When does the well r²e^(−r) + e^(−4r) first bind in the s wave? Pointwise and averaged bounds

Take H = −∇² − g v(r) (ħ = 1, mass ½) in the continuum in three dimensions, with v(r) = r²e^(−r) + e^(−4r). Bound states with ℓ = 0 appear at g = g₁, g₂, …. Write the radial function at zero energy as f/r, and bound g₁ by iterating from f₀ = 1 − e^(−r). Compare the start 1 − e^(−2r), and the case of v multiplied by e^(−r).

Bounds are rounded outwards (lower ones down, upper ones up), and Temple's parameter ρ is rounded down. Errors and gaps come from the printed numbers.

Let h = Gf be the bounded solution of −h″ = v f with h(0) = 0. G has a positive kernel and eigenvalues 1/gⱼ, so g₁ lies between the extremes of f/Gf for any positive f (Collatz–Wielandt). Put fₙ₊₁ = Gfₙ.

v f₀ = r²e^(−r) − r²e^(−2r) + e^(−4r) − e^(−5r)
f₁ = 2259/400 − (6 + 4r + r²)e^(−r) + (3/8 + r/2 + r²/4)e^(−2r) − e^(−4r)/16 + e^(−5r)/25
f₀/f₁ has its minimum 1/(2259/400) = 400/2259 ≈ 0.17707 at r = ∞, and has its maximum, from the slopes, 1/(9/5) = 5/9 ≈ 0.55556 at r = 0. Then f₂, f₃ and f₄ are found in the same way, but not written out.

G is symmetric, so aᵢ₊ⱼ = ∫₀^∞ v fᵢ fⱼ dr depends only on i + j, and each aₖ/aₖ₊₁ is a Rayleigh quotient above g₁.
a₀ = 2 − 1/2 + 2/27 + 1/4 − 2/5 + 1/6 = 859/540 ≈ 1.590741
a₁ ≈ 7.0723485, a₀/a₁ ≈ 0.2249240
a₂ ≈ 32.541320, a₁/a₂ ≈ 0.2173344
a₃ ≈ 150.35268, a₂/a₃ ≈ 0.2164333
a₄ ≈ 695.06449, a₃/a₄ ≈ 0.2163147

Temple's inequality needs a number ρ ≤ g₂. Here Tr G = ∫ r v dr = 97/16 = 6.0625, so g₁ ≤ a₁/a₂ ≤ 0.2174 gives g₂ ≥ 1/(97/16 − 1/0.2174) ≥ 0.683. With ρ = 0.683, g₁ ≥ (ρaₖ₊₁ − aₖ)/(ρaₖ₊₂ − aₖ₊₁) if the numerator is positive, and k = 0 gives about 3.23967/15.1534. The row for fₙ gives the extremes of fₙ₋₁/fₙ, and then Temple's lower and Rayleigh's upper bound from the unrounded moments up to a₂ₙ, each pair with its relative gap.

iterate | least ratio | greatest | gap/g₁ | Temple | Rayleigh | gap/g₁
f₁ | 0.177 | 0.556 | 175% | 0.2137 | 0.2174 | 1.7%
f₂ | 0.2096 | 0.233 | 11% | 0.216259 | 0.216315 | 0.026%
f₃ | 0.2152 | 0.2180 | 1.3% | 0.21629537 | 0.21629640 | 0.00048%
f₄ | 0.21615 | 0.21652 | 0.17% | 0.216296029 | 0.2162960496 | 9.5×10⁻⁶%

A validated node count gives 0.2162960427 < g₁ < 0.2162960428, and g₂ ≈ 1.564. Measured from the middle of that interval, the last step divided the least ratio's error by 7.5 and Rayleigh's by 52. Knowing g₂ ≥ 1.56 would raise Temple's bound at f₂ to 0.21629563, and cut its error from 0.017% to 0.00019%.

Starting instead from f₀ = 1 − e^(−2r):
v f₀ = r²e^(−r) − r²e^(−3r) + e^(−4r) − e^(−6r)
f₁ = 2575/432 − (6 + 4r + r²)e^(−r) + (2/27 + 4r/27 + r²/9)e^(−3r) − e^(−4r)/16 + e^(−6r)/36
f₀/f₁ has its minimum 1/(2575/432) = 432/2575 ≈ 0.16777 at r = ∞, and has its maximum, from the slopes, 2/(217/108) = 216/217 ≈ 0.99539 at r = 0. Then f₂ is found in the same way, but not written out.
a₀ = 2 − 4/27 + 1/4 + 2/125 − 1/3 + 1/8 = 51557/27000 ≈ 1.909519
a₁ ≈ 8.108698, a₀/a₁ ≈ 0.2354902
a₂ ≈ 37.13583, a₁/a₂ ≈ 0.2183524
So a₁/a₂ gives g₁ ≤ 0.2184, an error of 0.97% instead of 0.51%, and f₁/f₂ lies between 0.2076 and 0.243, a gap of 16% instead of 11%.

For v multiplied by e^(−r), from f₀ = 1 − e^(−r):
v f₀ = r²e^(−2r) − r²e^(−3r) + e^(−5r) − e^(−6r)
f₁ = 1691/5400 − (3/8 + r/2 + r²/4)e^(−2r) + (2/27 + 4r/27 + r²/9)e^(−3r) − e^(−5r)/25 + e^(−6r)/36
f₀/f₁ has an interior minimum just above 3.13 at r ≈ 2.9, and has its maximum, from the slopes, 1/(113/540) = 540/113 ≈ 4.7788 at r = 0. Then f₂ is found in the same way, but not written out.
a₀ = 1/4 − 4/27 + 1/32 + 1/5 − 1/3 + 1/7 = 4313/30240 ≈ 0.1426257
a₁ ≈ 0.042575106, a₀/a₁ ≈ 3.349978
a₂ ≈ 0.012785247, a₁/a₂ ≈ 3.330018
a₃ ≈ 0.0038426523, a₂/a₃ ≈ 3.327193
a₄ ≈ 0.0011550692, a₃/a₄ ≈ 3.326772
Tr G = 83/200 = 0.415 and g₁ ≤ a₁/a₂ ≤ 3.331 allow ρ = 8.71. Temple's quotient at f₂ is about 0.0206843/0.00621800, so the moments give 3.32651 ≤ g₁ ≤ 3.326773, while f₁/f₂ lies between 3.285 and 3.48. These gaps are 0.0079% and 5.9% of the node count's g₁ ≈ 3.3267.